Barta bounds for the 4pπ level of NaF¹⁹⁺ at R = 1

An electron in ℝ³ has H = −½Δ − 11/r_A − 9/r_B in atomic units, with A and B fixed 1 apart. With ξ = r_A+r_B and η = r_B−r_A, 4pπ is ρe^(iφ)f(ξ)g(η), in cylindrical ρ and φ, where f has 2 nodes and g has no node. We enclose its energy E without any integral.

Bounds are rounded outwards (lower ones down, upper ones up). Gaps come from the printed bounds.

For E = −2p², 2r_Ar_B(H−E) acts on fg as the sum of
X = −(ξ²−1)∂² − 4ξ∂ + p²(ξ²−1) − 20ξ and Y = −(1−η²)∂² + 4η∂ + p²(1−η²) − 2η.
X's third eigenvalue α and Y's lowest β grow with p and cancel at 4pπ, so α + β ≥ 0 at some p proves E ≥ −2p². Barta's inequality, applied between the nodes, keeps them within the ranges of Xf/f and Yg/g for trial functions with the right numbers of nodes. These ratios have poles unless Xf and Yg vanish at the nodes.

From below, take p = 2.06, t = (ξ−1)/(ξ+1) in [0,1), and f = (ξ+1)^(2.86) e^(−2.06ξ)h(t). Then Xf/f has the term (4.12×4.86 − 20)ξ ≥ 0.0232, and the rest is −17.5032 − 11.0396t − [t(1−t)²h″ + (2 − 4.52t − 5.72t²)h′]/h. Put h = (t−0.188)(t−0.442)exp(∫v dt) with v ≈ 0.1111 + 0.0090t, which makes Xf vanish at 0.188 and 0.442. That makes the rest
−2.5622 − 0.4054t + 0.3332t² − 0.0019t³ − 0.0018t⁴ − (8×10⁻⁵)t⁵,
whose turning and end values are −2.5622 at t = 0, −2.6862 at 0.61 and −2.6383 at 1. Adding the ξ term's 0.0232, α ≥ −2.664.
Put g = exp(∫v dη) with v = 0.6 + 0.81η. Then Yg/g = 4.2436 − 2η − 4.2436η² − (1−η²)(1.17 + 0.972η + 0.6561η²) + 4η(0.6 + 0.81η)
= 3.0736 − 0.572η − 0.4897η² + 0.972η³ + 0.6561η⁴,
whose turning and end values are 2.8400 at η = −1, 3.1820 at −0.34, 2.8277 at 0.50 and 3.6400 at 1. So β ≥ 2.827, α + β ≥ 0.163, and E ≥ −2(2.06)² ≥ −8.49. Here and below, coefficients are shown rounded, but each step and value uses the exact ones.

From above, take p = 2.038, and f = (ξ+1)^(2.906) e^(−2.038ξ)h(t). Then Xf/f has the term (4.076×4.906 − 20)ξ ≤ −0.003144, and the rest is −17.6569 − 11.3508t − [t(1−t)²h″ + (2 − 4.34t − 5.812t²)h′]/h. Put h = (t−0.1927)(t−0.4478)exp(∫v dt) with v = ℓ + (t−0.1927)(t−0.4478)(0.003), where ℓ ≈ 0.1508 − 0.0228t has the least degree that makes Xf vanish at 0.1927 and 0.4478. That makes the rest
−3.1138 + 0.0406t − 0.0144t² − 0.0142t³ + 0.0101t⁴ − 0.0018t⁵ + 0.0002t⁶ − (9×10⁻⁶)t⁷,
which runs from −3.1138 at t = 0 to −3.0934 at 1. Adding the ξ term's −0.003144, α ≤ −3.096.
Put g = exp(∫v dη) with v = 0.77 + 0.5η. Then Yg/g = 4.1534 − 2η − 4.1534η² − (1−η²)(1.0929 + 0.77η + 0.25η²) + 4η(0.77 + 0.5η)
= 3.0605 + 0.31η − 1.3105η² + 0.77η³ + 0.25η⁴,
whose turning and end values are 0.9200 at η = −1, 3.0805 at 0.14, 2.9589 at 0.72 and 3.0800 at 1. So β ≤ 3.081, α + β ≤ −0.015, and E ≤ −2(2.038)² ≤ −8.306.

At p = 2.06, α's floor −2.664 becomes −4.44 with the node 0.188 at 0.178, −16.80 with the node 0.188 at 0.198, −21.16 with the node 0.442 at 0.432 and −4.46 with the node 0.442 at 0.452. At p = 2.06, β's floor 2.827 becomes 1.24 without the coefficient 0.6 and −0.40 without the coefficient 0.81. Without (ξ+1)^(2.86), Xf/f would fall like −11.76ξ and give no bound.

Tuning p, the nodes and the polynomials in the two exponents, of the listed degrees in t and η, gives these bounds on E. It starts from a fit to the finite-difference results below. The slack is how far the floors lie under α and β at the true p.
degrees | lower | upper | gap/(−E) | slack under α, β | time
2, 0 | −10.3 | −7.9 | 29% | 0.001, 5 | 0.1 s
2, 1 | −9.44 | −8.21 | 15% | 0.001, 3 | 0.1 s
3, 2 | −8.413 | −8.316 | 1.2% | 7×10⁻⁶, 0.2 | 0.1 s
3, 3 | −8.3632 | −8.3538 | 0.11% | 7×10⁻⁶, 0.01 | 90 ms
4, 4 | −8.3631 | −8.3567 | 0.077% | <10⁻⁶, 0.01 | 0.1 s
5, 6 | −8.36035 | −8.36004 | 0.0037% | <10⁻⁶, 0.0006 | 0.1 s
6, 8 | −8.3601724 | −8.3601633 | 0.00011% | <10⁻⁶, 1×10⁻⁵ | 0.2 s

Finite differences, uncertified, give E ≈ −8.36017 and α = −β ≈ −2.955, with f vanishing at t ≈ 0.191 and 0.446. At degree 2, the best Yg/g touches its floor at −1.00 (weight 0.11) and 0.50 (weight 0.89), the weights being the Lagrange multipliers of the search for the highest floor. As a distribution these have ⟨η⟩ = 0.34 and ⟨η²⟩ = 0.33, against the true 0.28 and 0.28.